Ground-state energy of soft matter in 6 dimensions with the contact repulsion max(0, 1 − r/2.2)^(3/2)

Identical classical particles lie in 6 dimensions at mean density 1, with the pair energy v(r) = max(0, 1 − r/2.2)^(3/2). They may coincide. Bound e₀, the infimum of the energy per particle e over all periodic configurations, with any cell and any number of particles in it.

Bounds are rounded outwards (lower ones down, upper ones up) after allowing for numerical error, which can move even a round value. Unless stated otherwise, gaps come from the printed bounds.

Poisson summation gives, for any smooth and rapidly falling radial h,
e = [ĥ(0) − h(0)]/2 + ½ Σ n (v − h)(r) + ½ Σ m ĥ(k),
where n is the mean number of partners at distance r, m ≥ 0 is the Bragg intensity at |k| > 0 (1 for each reciprocal vector of a lattice), and transforms use exp(−2πik·x). The first term is Cohn and Kumar's bound if h ≤ v and ĥ ≥ 0. Numerically v̂(0) = 39.96, and v̂ dips to −0.26 at k = 0.71, so h = v isn't allowed. The E₆* crystal has its first Bragg shell at 1.290, and putting that at the dip would take (1.290/0.71)⁶ = 36 particles per site.

The best trial crystal from a wider scan, and four of its rivals, with each pair on a site costing v(0) = 1. Both v and e use the unrounded r, and e covers all shells, with the tail bounded.
crystal | per site | first three r (n) on other sites | v(r) | e, at most
E₆ | 24 | 2.192 (1728), 3.1 (6480), 3.796 (17280) | 0.000230, 0, 0 | 11.70
E₆ | 23 | 2.176 (1656), 3.078 (6210), 3.769 (16560) | 0.00112, 0, 0 | 11.93
E₆ | 25 | 2.207 (1800), 3.121 (6750), 3.822 (18000) | 0, 0, 0 | 12.01
E₆ | 22 | 2.16 (1584), 3.055 (5940), 3.742 (15840) | 0.00243, 0, 0 | 12.43
E₆ | 26 | 2.221 (1872), 3.141 (7020), 3.847 (18720) | 0, 0, 0 | 12.51

A certificate of degree 3. With x = 0.4πr² and y = πk²/0.4, the transform takes x, x², x³ times e⁻ˣ to 3 − y, 12 − 8y + y², 60 − 60y + 15y² − y³ times 0.4^(−3) e⁻ʸ. So
h = (0.895 − 0.0188x + 0.187x² − 0.0344x³) e⁻ˣ has
ĥ = 0.4^(−3) (1.0186 + 0.5868y − 0.329y² + 0.0344y³) e⁻ʸ.
Interval arithmetic proves h ≤ v and ĥ ≥ 0. It's nearly tight at r = 0.33 (v = 0.7837, h = 0.7813), r = 2.2 (v = 0, h = −9.475×10⁻⁵) and k = 0.82 (ĥ = 0.00068). With ĥ(0) = 15.916 it gives e₀ ≥ 7.5.

Higher degrees, verified in the same way, with the best of five widths. Gaps are relative to the correlation energy, 8.28, by which the upper bound undercuts the 19.98 of uncorrelated particles. The shells (uncertified) are the first with a weight over 0.001 in the relaxed optimum, the cheapest n, m ≥ 0 that obey Poisson's formula to that degree. No configuration need have them.
degree | x/πr² | r (n) | k (m) | lower bound | gap | seconds (for that width)
3 | 0.4 | 0.335 (19.5), 2.198 (2016) | 0.824 (91.7) | 7.64 | 49% | 0.04
7 | 0.4 | 0.358 (23), 2.197 (1841), 3.283 (1.25×10⁴) | 0.785 (74.4), 1.204 (428) | 8.87 | 34% | 0.05
15 | 0.8 | 0.27 (0.071), 0.364 (23.6), 2.196 (1808) | 0.779 (71.9), 1.177 (343) | 9.08 | 32% | 0.09
27 | 0.8 | 0.216 (2.12), 0.379 (21.6), 2.196 (1806) | 0.778 (71.7), 1.176 (340) | 9.11 | 31% | 0.1
41 | 0.8 | 0.196 (2.05), 0.387 (21.8), 2.196 (1803) | 0.778 (71.3), 1.175 (335) | 9.12 | 31% | 0.3
So 9.12 ≤ e₀ ≤ 11.70.

The gap, from unrounded values, shell by shell in the best trial state:
shell | n or m | share of gap
r = 0 | 23 | 22.2%
r = 2.192 | 1728 | 1.1%
r = 3.1 | 6480 | 0.3%
k = 0.745 | 54 | 9.9%
k = 0.913 | 72 | 32.4%
k = 1.178 | 432 | under 0.1%
Farther shells supply 34.1%.

The last h also proves e₀ ≥ 9.6ρ − 0.48 at every density ρ. If no two particles are closer than r₀, h ≤ v is only needed beyond it, and degree 41 gives e ≥ 9.13 for r₀ = 0.3, e ≥ 11.34 for r₀ = 0.5 and e ≥ 14.80 for r₀ = 0.7. So no configuration that keeps all particles 0.7 apart can reach e₀.